Bounds on the addition energy of a seven-site piece of the triangular lattice in the Hubbard model

The sites, with one orbital each, lie on a triangular grid:

   1   2
 3       4   5
   6   7

The seven nearest-neighbour bonds are 1–2, 4–5, 6–7, 1–3, 2–4, 3–6 and 4–7. The Hamiltonian is H = −t Σ hᵢⱼ + U Σ nᵢ↑nᵢ↓, where hᵢⱼ = Σσ (c†ᵢσ cⱼσ + h.c.) hops along a bond. Here t = 1 and U = 2, so energies are in units of t.

E(N) is the lowest energy of this finite lattice model with N electrons and any spin. We bound Δ = E(5) + E(3) − 2E(4).

Bounds are rounded outwards (lower ones down, upper ones up). Differences and percentages come from the printed numbers.

The one-electron levels are ±2.101, ±1.259, ±1 and 0, so four free electrons close a shell below a gap of 0.259. Site by site, the frontier orbitals are (0.35, −0.12, 0.56, −0.50, −0.40, 0.35, −0.12) at −1.259 and (0.50, 0.50, 0, 0, 0, −0.50, −0.50) at −1.

energy | N = 3 | N = 4 | N = 5 | second difference
free electrons | −5.461 | −6.720 | −7.720 | 0.259
least interaction energy | 0 | 0 | 0 | 0
best determinant found (upper bounds) | −4.875 | −5.575 | −6.019 | 0.256
numerical eigenvector (upper bounds) | −5.012 | −5.747 | −6.325 | 0.157

The numerical eigenvectors have spins 1/2, 1 and 1/2. To prove Δ > 0, lower bounds on E(3) and E(5) must add up to more than 2×(−5.747) = −11.494. For each N we minimize ⟨H⟩ over moments for which ⟨A†B⟩ is a positive semidefinite matrix and ⟨A†(Σnᵢ − N)⟩ = 0, averaging over the symmetry (1↔6, 2↔7), and verify the dual solution in interval arithmetic. For N = 3 and 5 every multiplet has a member with total Sᶻ = ½, so that is fixed too. Operators that lead to an impossible sector are set to annihilate the state. Rung 0 draws A and B from 1, cᵢσ, nᵢ, nᵢ↑nᵢ↓, cᵢ↑cᵢ↓ and the spins Sᵢ, and each later rung adds a family, all together with adjoints, spin-rotated images and i ↔ j.

rung | added | most moments | seconds | E(3) ≥ | E(4) ≥ | E(5) ≥ | Δ ≥ | Δ ≤
0 | – | 178 | 0.2 | −5.462 | −6.721 | −7.721 | −1.689 | 2.105
1 | nᵢ↓cᵢ↑ on the 7 sites | 252 | 0.2 | −5.185 | −6.276 | −6.649 | −0.340 | 1.215
2 | Sᶻᵢcⱼ↑ + S⁻ᵢcⱼ↓ on the 7 bonds | 491 | 0.6 | −5.092 | −5.976 | −6.448 | −0.046 | 0.615
3 | Sᶻᵢcₖ↑ + S⁻ᵢcₖ↓ on the 8 pairs i, k two bonds apart | 950 | 1.6 | −5.055 | −5.906 | −6.411 | 0.028 | 0.475
4 | nᵢcⱼ↑ on the 7 bonds | 1413 | 5.6 | −5.034 | −5.889 | −6.390 | 0.070 | 0.441
5 | c†c and cc on all 21 pairs (the D, Q and G conditions) | 2016 | 14 | −5.013 | −5.801 | −6.351 | 0.130 | 0.265
6 | c†ⱼ↓cᵢ↑cᵢ↓ on the 7 bonds | 2506 | 21 | −5.013 | −5.793 | −6.343 | 0.138 | 0.249

Rung 3 is the first to prove Δ > 0. By the last, four electrons are favoured over both 3 and 5 for every chemical potential between −5.747 + 5.013 = −0.734 and −6.343 + 5.747 = −0.596. Rung 6 shows that the determinants' 0.256 is too high. The last brackets on the three energies are 0.001, 0.046 and 0.018 wide, which makes that on Δ 0.111 wide, or 71% of the trial states' |Δ|.

Rung 6 gives these bounds when it is told less about the sector.

rung 6 with | E(3) ≥ | E(4) ≥ | E(5) ≥ | Δ ≥ | Δ ≤
no condition on Sᶻ | −5.019 | −5.793 | −6.359 | 0.116 | 0.249
only ⟨Σnᵢ⟩ = N | −5.020 | −5.793 | −6.360 | 0.114 | 0.249

These are some of the last rung's uncertified moments, with the symmetry-averaged trial states' in brackets.

moment | N = 3 | N = 4 | N = 5
⟨n₁⟩ | 0.395 (0.395) | 0.593 (0.614) | 0.732 (0.732)
⟨n₂⟩ | 0.361 (0.361) | 0.540 (0.587) | 0.645 (0.641)
⟨n₃⟩ | 0.525 (0.525) | 0.597 (0.542) | 0.794 (0.799)
⟨n₄⟩ | 0.654 (0.654) | 0.737 (0.708) | 0.868 (0.874)
⟨n₅⟩ | 0.308 (0.308) | 0.402 (0.349) | 0.584 (0.581)
Σ⟨nᵢ↑nᵢ↓⟩ | 0.157 (0.157) | 0.255 (0.271) | 0.509 (0.530)

Around other electron numbers, rung 6 gives:

N | E(N) ≥ | E(N) ≤ | Δ ≥ | trial Δ | Δ ≤
2 | −3.988 | −3.987 | – | – | –
3 | −5.013 | −5.012 | 0.243 | 0.290 | 0.292
4 | −5.793 | −5.747 | 0.138 | 0.157 | 0.249
5 | −6.343 | −6.325 | 0.328 | 0.396 | 0.432
6 | −6.529 | −6.507 | 0.750 | 0.792 | 0.836
7 | −5.921 | −5.897 | 0.736 | 0.780 | 0.828
8 | −4.529 | −4.507 | – | – | –